Three-index conditions on a few orbitals: heptafulvene (C₈H₈), (8e, 8o)

The model geometry is planar C2v, with these bond lengths in Å: C1–C2 1.35; C2–C3, C2–C8 1.45; C3–C4, C7–C8 1.34; C4–C5, C6–C7 1.44; C5–C6 1.35; C1–H1, C1–H2 1.08; C3–H3, C8–H8 1.08; C4–H4, C7–H7 1.08; C5–H5, C6–H6 1.08. Angles: C3–C2–C1 119°, C4–C3–C2 131°, H1–C1–C2 122°, H3–C3–C2 113°, H4–C4–C3 116°, H5–C5–C4 115°. H is the Coulomb Hamiltonian of 8 electrons in the 8 natural orbitals of a ¹A₁ CASSCF/6-31G solution, with 24 inner orbitals (14 a₁, 10 b₂) kept full. This finite model is defined by its integrals in double precision, and its lower bounds say nothing about the continuum.

Orbitals (C2v labels; main atomic weights):
1 (b₁): π(C–C); C3/C8 2p 28%, C4/C7 2p 25%, C5/C6 2p 23%
2 (b₁): π(C1–C2, C5–C6); C5/C6 2p 44%, C2 2p 26%
3 (a₂): π(C3–C4, C7–C8); C4/C7 2p 52%, C3/C8 2p 43%
4 (b₁): mixed π; C5/C6 2p 27%, C1 2p 26%, C3/C8 2p 23%
5 (a₂): mixed π; C5/C6 2p 45%, C3/C8 2p 41%
6 (b₁): π*(C1–C2); C1 2p 36%, C4/C7 2p 33%, C2 2p 18%
7 (a₂): π*(C–C); C5/C6 2p 50%, C4/C7 2p 34%
8 (b₁): π*(C–C); C3/C8 2p 36%, C2 2p 33%, C4/C7 2p 18%

The determinant Φ with occupations |22220000⟩ lies at −307.4219 hartree. E is H's lowest singlet eigenvalue, in millihartree (mEh) from there, and −E will be called the correlation energy. On which orbitals must T1 and T2′ be imposed to mend the DQG lower bound?

Energy bounds are rounded outwards (lower ones down, upper ones up). The gaps and percentages that follow come from the printed numbers.

⟨H⟩ is linear in the one- and two-electron density matrices (the moments), so its minimum under conditions that every state obeys is a lower bound, here certified in interval arithmetic. The minimizing moments are called the optimum. With annihilators a, occupations n = a†a and their total N, ⟨B†B⟩ ≥ 0 for any linear combination B of monomials aa (D), a†a† (Q) or a†a (G). For aaa (T1) or a†aa (T2), the three-electron terms cancel in ⟨B†B + BB†⟩ ≥ 0. T2′ is ⟨B†B + CC†⟩ ≥ 0, where C is of type a†aa and B adds single annihilators to it. The moments are spin-invariant, and obey the sum rules ⟨X(N − 8)⟩ = ⟨XS_z⟩ = 0 for X = 1 or a†a.

Full CI (900 ¹A₁ functions) gives a state Ψ with the leading weights |22220000⟩ 0.812, |22200200⟩ 0.019, |22111100⟩ 0.015, |22202000⟩ 0.014, |21210200⟩ 0.011, |21212000⟩ 0.010 and occupations 1.945, 1.913, 1.909, 1.832, 0.148, 0.141, 0.059, 0.055. Ψ proves E ≤ −120.454 and is numerically exact, so a lower bound's gap to that is its own slack. DQG gives E ≥ −135.75 in 0.2 s, a gap of 15.296 mEh, or 13% of the correlation energy.

Restricted to k orbitals, T1 and T2′ are matrices with one row for each operator, or k(2k² − k + 1) spin-adapted rows. The DQG optimum, with (uncertified) occupations 1.939, 1.907, 1.900, 1.791, 0.179, 0.159, 0.065, 0.060, violates them by over 10⁻⁵ on 0 of the 28 pairs, 18 of the 56 triples and 58 of the 70 quadruples of orbitals. An eigenvalue is the least value of a condition's mean square over B with coefficients of norm 1. Each line below adds the conditions on one of the most violated sets to DQG, or on all sets of a size at once, as separate matrices.
orbitals | rows | lowest eigenvalue | E ≥ | DQG gap closed
{4,5,6} | 48 | −0.0080 | −135.73 | 0.1%
{1,2,4} | 48 | −0.0056 | −135.66 | 0.6%
{6,7,8} | 48 | −0.0049 | −135.72 | 0.2%
{3,4,5,6} | 116 | −0.018 | −135.61 | 0.9%
{2,4,5,6} | 116 | −0.015 | −135.65 | 0.7%
{4,5,6,7} | 116 | −0.0097 | −135.72 | 0.2%
{2,3,6,7} | 116 | −0.0095 | −135.67 | 0.5%
all pairs | 392 | – | −135.75 | 0%
all triples | 2688 | – | −135.43 | 2.1%
all quadruples | 8120 | – | −133.88 | 12%

Now grow the best of those quadruples, 3 [π(C3–C4, C7–C8)], 4, 5 [mixed π] and 6 [π*(C1–C2)], by adding each time the orbital that exposes the lowest eigenvalue. With 116 rows on {3,4,5,6} (0.2 s), E ≥ −135.61: 0.9% of the DQG gap is closed.

Adding orbital 1, 2, 7 or 8 would expose an eigenvalue of −0.0059, −0.013, −0.0041 or −0.0065, so 2 [π(C1–C2, C5–C6)] is next. The previous optimum violates T1 on the enlarged set. Take B₁ = a₆↓a₃↑a₂↑ and B₂ = a₆↓a₄↑a₃↑ (braces are anticommutators).
rounded mean of | Ψ | optimum
{B₁†, B₁} = n₂↑n₃↑n₆↓ + (1−n₂↑)(1−n₃↑)(1−n₆↓) = 1 − n₂↑ − n₃↑ − n₆↓ + n₂↑n₃↑ + n₂↑n₆↓ + n₃↑n₆↓ | 0.0413 | 0.0514
{B₂†, B₂} = n₃↑n₄↑n₆↓ + (1−n₃↑)(1−n₄↑)(1−n₆↓) | 0.0214 | 0.0087
{B₁†, B₂} = −[n₃↑n₆↓ − (1−n₃↑)(1−n₆↓)]a†₂↑a₄↑ = (1 − n₃↑ − n₆↓)a†₂↑a₄↑ | −0.0206 | −0.0226
In the last column the cross term's size exceeds the Cauchy–Schwarz limit √(0.0514×0.0087) = 0.0211. For B = B₁ + 2B₂, ⟨B†B + BB†⟩ = 0.0514 + 4×0.0087 − 4×0.0226 = −0.0042, against 0.0445 in Ψ. With 230 rows on {2,3,4,5,6} (0.3 s), E ≥ −135.17: 3.8% of the DQG gap is closed.

Adding orbital 1, 7 or 8 would expose an eigenvalue of −0.012, −0.012 or −0.011, so 1 [π(C–C)] is next. The previous optimum violates T2′ on the enlarged set. Take B₁ = a†₂↓a₄↑a₁↑ and B₂ = a†₁↓a₄↑a₂↑.
rounded mean of | Ψ | optimum
{B₁†, B₁} = n₁↑(1−n₂↓)n₄↑ + (1−n₁↑)n₂↓(1−n₄↑) = n₂↓ − n₁↑n₂↓ + n₁↑n₄↑ − n₂↓n₄↑ | 0.0189 | 0.0131
{B₂†, B₂} = (1−n₁↓)n₂↑n₄↑ + n₁↓(1−n₂↑)(1−n₄↑) | 0.0145 | 0.0083
{B₁†, B₂} = −[n₄↑ + (1−n₄↑)]a†₁↑a†₁↓a₂↓a₂↑ = −a†₁↑a†₁↓a₂↓a₂↑ | −0.0064 | −0.0118
In the last column the cross term's size exceeds the Cauchy–Schwarz limit √(0.0131×0.0083) = 0.0104. For B = B₁ + B₂, ⟨B†B + BB†⟩ = 0.0131 + 0.0083 − 2×0.0118 = −0.0022, against 0.0206 in Ψ. With 402 rows on {1,2,3,4,5,6} (0.5 s), E ≥ −133.13: 17% of the DQG gap is closed.

Adding orbital 7 or 8 would expose an eigenvalue of −0.019 or −0.015, so 7 [π*(C–C)] is next. The previous optimum violates T1 on the enlarged set. Take B₁ = a₆↑a₅↑a₃↑, B₂ = a₇↑a₅↑a₂↑ and B₃ = a₇↑a₅↑a₁↑.
rounded mean of | Ψ | optimum
{B₁†, B₁} = n₃↑n₅↑n₆↑ + (1−n₃↑)(1−n₅↑)(1−n₆↑) = 1 − n₃↑ − n₅↑ − n₆↑ + n₃↑n₅↑ + n₃↑n₆↑ + n₅↑n₆↑ | 0.0148 | 0.0139
{B₂†, B₂} = n₂↑n₅↑n₇↑ + (1−n₂↑)(1−n₅↑)(1−n₇↑) | 0.0201 | 0.0125
{B₃†, B₃} = n₁↑n₅↑n₇↑ + (1−n₁↑)(1−n₅↑)(1−n₇↑) | 0.0124 | 0.0090
{B₁†, B₂} = [n₅↑ + (1−n₅↑)]a†₃↑a†₆↑a₇↑a₂↑ = a†₃↑a†₆↑a₇↑a₂↑ | −0.0019 | −0.0049
{B₁†, B₃} = [n₅↑ + (1−n₅↑)]a†₃↑a†₆↑a₇↑a₁↑ = a†₃↑a†₆↑a₇↑a₁↑ | −0.0042 | −0.0059
{B₂†, B₃} = [n₅↑n₇↑ − (1−n₅↑)(1−n₇↑)]a†₂↑a₁↑ = −(1 − n₅↑ − n₇↑)a†₂↑a₁↑ | −0.0096 | −0.0084
For B = B₁ + B₂ + B₃, the last column gives ⟨B†B + BB†⟩ = 0.0139 + 0.0125 + 0.0090 − 2×0.0049 − 2×0.0059 − 2×0.0084 = −0.0030, against 0.0159 in Ψ. With 644 rows on {1,2,3,4,5,6,7} (1.3 s), E ≥ −128.17: 50% of the DQG gap is closed.

Orbital 8 [π*(C–C)] comes last. The previous optimum violates T1 on the enlarged set. Take B₁ = a₆↑a₄↑a₁↑, B₂ = a₆↑a₄↑a₂↑, B₃ = a₈↑a₄↑a₁↑ and B₄ = a₈↑a₄↑a₂↑.
rounded mean of | Ψ | optimum
{B₁†, B₁} = n₁↑n₄↑n₆↑ + (1−n₁↑)(1−n₄↑)(1−n₆↑) = 1 − n₁↑ − n₄↑ − n₆↑ + n₁↑n₄↑ + n₁↑n₆↑ + n₄↑n₆↑ | 0.0251 | 0.0225
{B₂†, B₂} = n₂↑n₄↑n₆↑ + (1−n₂↑)(1−n₄↑)(1−n₆↑) | 0.0169 | 0.0139
{B₃†, B₃} = n₁↑n₄↑n₈↑ + (1−n₁↑)(1−n₄↑)(1−n₈↑) | 0.0126 | 0.0097
{B₄†, B₄} = n₂↑n₄↑n₈↑ + (1−n₂↑)(1−n₄↑)(1−n₈↑) | 0.0132 | 0.0093
{B₁†, B₂} = [n₄↑n₆↑ − (1−n₄↑)(1−n₆↑)]a†₁↑a₂↑ = −(1 − n₄↑ − n₆↑)a†₁↑a₂↑ | 0.0061 | 0.0031
{B₁†, B₃} = [n₁↑n₄↑ − (1−n₁↑)(1−n₄↑)]a†₆↑a₈↑ = −(1 − n₁↑ − n₄↑)a†₆↑a₈↑ | 0.0004 | 0.0015
{B₁†, B₄} = [n₄↑ + (1−n₄↑)]a†₁↑a†₆↑a₈↑a₂↑ = a†₁↑a†₆↑a₈↑a₂↑ | −0.0059 | −0.0064
{B₂†, B₃} = [n₄↑ + (1−n₄↑)]a†₂↑a†₆↑a₈↑a₁↑ = a†₂↑a†₆↑a₈↑a₁↑ | −0.0040 | −0.0053
{B₂†, B₄} = [n₂↑n₄↑ − (1−n₂↑)(1−n₄↑)]a†₆↑a₈↑ = −(1 − n₂↑ − n₄↑)a†₆↑a₈↑ | 0.0077 | 0.0076
{B₃†, B₄} = [n₄↑n₈↑ − (1−n₄↑)(1−n₈↑)]a†₁↑a₂↑ = −(1 − n₄↑ − n₈↑)a†₁↑a₂↑ | 0.0037 | 0.0037
For B = B₁ − 2B₂ − B₃ + 2B₄, the last column gives ⟨B†B + BB†⟩ = 0.0225 + 4×0.0139 + 0.0097 + 4×0.0093 − 4×0.0031 − 2×0.0015 − 4×0.0064 − 4×0.0053 − 8×0.0076 − 4×0.0037 = −0.0128, against 0.0169 in Ψ. With 968 rows on {1,2,3,4,5,6,7,8} (4.0 s), E ≥ −121.060: 96% of the DQG gap is closed, and 0.606 mEh (0.50% of the correlation energy) is left.

Leaving one orbital out loses part of the full gain, from DQG to T1 and T2′ on all orbitals:
orbital | occupation in Ψ | E ≥ | share of the full gain lost
1 [π(C–C)] | 1.945 | −129.86 | 60%
2 [π(C1–C2, C5–C6)] | 1.913 | −130.03 | 61%
3 [π(C3–C4, C7–C8)] | 1.909 | −129.30 | 56%
4 [mixed π] | 1.832 | −129.81 | 60%
5 [mixed π] | 0.148 | −128.18 | 48%
6 [π*(C1–C2)] | 0.141 | −129.84 | 60%
7 [π*(C–C)] | 0.059 | −128.06 | 48%
8 [π*(C–C)] | 0.055 | −128.17 | 48%

So 7 of the 8 orbitals, with 67% of the rows, bring 52% of what all 8 gain.